A rational local energy for a quadratic-plus-sextic potential on the half-line

(a) A particle on the half-line x > 0, with ψ(0) = 0, has H = −d²/dx² + V with V = x⁶/4 − x² (ħ²/2m = 1). E₀ is its lowest energy. Bound E₀ by Barta's inequality, with a polynomial factor in the positive function, and by a trial state.
(b) As in (a), with V = x⁶/4 − 4x².

Bounds are rounded outwards (lower ones down, upper ones up). Gaps and percentages come from the rounded numbers as printed.

(a) Writing ψ = xf(x) makes f a radial function in 3 dimensions, with ∇²f = f″ + 2f′/x and weight x².

If f > 0 and U = Hf/f, the energy of any gf is ∫f²(g′² + Ug²) with the same weight, so E₀ ≥ inf U.

Take f = φ = e^(−x²/2). Then
  f′/φ = −x
  ∇²f/φ = x² − 3
  U = x⁶/4 − 2x² + 3
  U − 3/4 = x⁶/4 − 2x² + 9/4 = (1/4)x²(x² − 2)² + (x² − 3/2)² ≥ 0
so E₀ ≥ 3/4 = 0.75.

Take f = (1 + x²/2)φ with φ = e^(−3x²/4). Then
  f′/φ = −3x³/4 − x/2
  ∇²f/φ = 9x⁴/8 − 3x² − 3/2
  U = (x⁸/8 + x⁶/4 − 13x⁴/8 + 2x² + 3/2)/(1 + x²/2)
  (x² + 2)(U − 5/4) = x⁸/4 + x⁶/2 − 13x⁴/4 + 11x²/4 + 1/2 = x²(x² − 5/3)²(x²/4 + 4/3) + (1/2)(x² − 1)² + 5x²/108 ≥ 0
so E₀ ≥ 5/4 = 1.25.

Take f = (1 + 4x²/5 + x⁴/2)φ with φ = e^(−5x²/4). Then
  f′/φ = −5x⁵/4 − 9x/10
  ∇²f/φ = 25x⁶/8 − 35x⁴/4 + 9x²/4 − 27/10
  U = (x¹⁰/8 + x⁸/5 − 27x⁶/8 + 159x⁴/20 − 13x²/4 + 27/10)/(1 + 4x²/5 + x⁴/2)
  (5x⁴ + 8x² + 10)(U − 69/40) = 5x¹⁰/4 + 2x⁸ − 135x⁶/4 + 567x⁴/8 − 463x²/10 + 39/4 = (x² − 1/2)²[(5/4)x²(x² − 2)² + (33/4)(x² − 191/88)² + 381/2816] + x⁴/4 + 129x²/320 ≥ 0
so E₀ ≥ 69/40 > 1.72.

Upper bound. The mean energy of any trial state is at least E₀. The state f = e^(−ax²/2) has ⟨xⁿ⁺²⟩/⟨xⁿ⟩ = (n + 3)/(2a), and kinetic energy 3a/2. So ⟨H⟩ = 3a/2 + 105/(32a³) − 3/(2a), which has a minimum near a = 1.45, and a = 3/2 gives E₀ ≤ 9/4 + 35/36 − 1 = 20/9 < 2.23.

A more flexible state does better. Take f = (1 + 3x²/2)φ with φ = e^(−9x²/8), so that f′/φ = 3x/4 − 27x³/8. Averaging over the normalized φ², ⟨xⁿ⁺²⟩/⟨xⁿ⟩ = 2(n + 3)/9, so ⟨x²⟩ = 2/3, ⟨x⁴⟩ = 20/27, ⟨x⁶⟩ = 280/243, ⟨x⁸⟩ = 560/243 and ⟨x¹⁰⟩ = 12320/2187. Then
  norm = ⟨9x⁴/4 + 3x² + 1⟩ = 5/3 + 2 + 1 = 14/3
  kinetic = ⟨729x⁶/64 − 81x⁴/16 + 9x²/16⟩ = 105/8 − 15/4 + 3/8 = 39/4
  potential = ⟨9x¹⁰/16 + 3x⁸/4 − 2x⁶ − 3x⁴ − x²⟩ = 770/243 + 140/81 − 560/243 − 20/9 − 2/3 = −8/27
and E₀ ≤ (39/4 − 8/27)/(14/3) = 1021/504 < 2.03.

So 1.72 ≤ E₀ ≤ 2.03, a gap of 11% of the zero-point energy (2.75). Numerically (uncertified) E₀ ≈ 1.977. On the same scale the lower bounds 0.75, 1.25 and 1.72 miss it by 45%, 26% and 9.3%, and the upper bounds 2.23 and 2.03 by 9.2% and 1.9%.

(b) Take f = φ = e^(−x²/2). Then
  f′/φ = −x
  ∇²f/φ = x² − 3
  U = x⁶/4 − 5x² + 3
  U + 45/8 = x⁶/4 − 5x² + 69/8 = (x² − 8/3)²(x²/4 + 1/3) + (x² − 5/2)² + 1/216 ≥ 0
so E₀ ≥ −45/8 > −5.63.

Take f = (1 + x²)φ with φ = e^(−x²/2). Then
  f′/φ = x − x³
  ∇²f/φ = x⁴ − 6x² + 3
  U = (x⁸/4 + x⁶/4 − 5x⁴ + 2x² − 3)/(1 + x²)
  (x² + 1)(U + 9/2) = x⁸/4 + x⁶/4 − 5x⁴ + 13x²/2 + 3/2 = (x² − 7/3)²(x⁴/4 + 17x²/12 + 67/288) + (5/288)(x² − 11/3)² ≥ 0
so E₀ ≥ −9/2 = −4.5.

Take f = (1 + x²/3 + x⁴)φ with φ = e^(−x²). Then
  f′/φ = −2x⁵ + 10x³/3 − 4x/3
  ∇²f/φ = 4x⁶ − 62x⁴/3 + 58x²/3 − 4
  U = (x¹⁰/4 + x⁸/12 − 31x⁶/4 + 58x⁴/3 − 70x²/3 + 4)/(1 + x²/3 + x⁴)
  (3x⁴ + x² + 3)(U + 27/8) = 3x¹⁰/4 + x⁸/4 − 93x⁶/4 + 545x⁴/8 − 533x²/8 + 177/8 = (x² − 5/2)²[(3/4)x²(x² − 1)² + (11/2)(x² − 139/176)² + 39/5632] + 11x²/64 + 41/64 ≥ 0
so E₀ ≥ −27/8 > −3.38.

Upper bound. The state f = e^(−ax²/2) has ⟨xⁿ⁺²⟩/⟨xⁿ⟩ = (n + 3)/(2a), and kinetic energy 3a/2. So ⟨H⟩ = 3a/2 + 105/(32a³) − 6/a, which has a minimum near a = 1.12, and a = 1 gives E₀ ≤ 3/2 + 105/32 − 6 = −39/32 < −1.21.

A more flexible state does better. Take f = (1 + 4x²)φ with φ = e^(−x²), so that f′/φ = 6x − 8x³. Averaging over the normalized φ², ⟨xⁿ⁺²⟩/⟨xⁿ⟩ = (n + 3)/4, so ⟨x²⟩ = 3/4, ⟨x⁴⟩ = 15/16, ⟨x⁶⟩ = 105/64, ⟨x⁸⟩ = 945/256 and ⟨x¹⁰⟩ = 10395/1024. Then
  norm = ⟨16x⁴ + 8x² + 1⟩ = 15 + 6 + 1 = 22
  kinetic = ⟨64x⁶ − 96x⁴ + 36x²⟩ = 105 − 90 + 27 = 42
  potential = ⟨4x¹⁰ + 2x⁸ − 255x⁶/4 − 32x⁴ − 4x²⟩ = 10395/256 + 945/128 − 26775/256 − 30 − 3 = −11469/128
and E₀ ≤ (42 − 11469/128)/22 = −6093/2816 < −2.16.

So −3.38 ≤ E₀ ≤ −2.16, a gap of 33% of the zero-point energy (3.66). Numerically (uncertified) E₀ ≈ −2.499. On the same scale the lower bounds −5.63, −4.50 and −3.38 miss it by 86%, 55% and 24%, and the upper bounds −1.21 and −2.16 by 35% and 9.3%.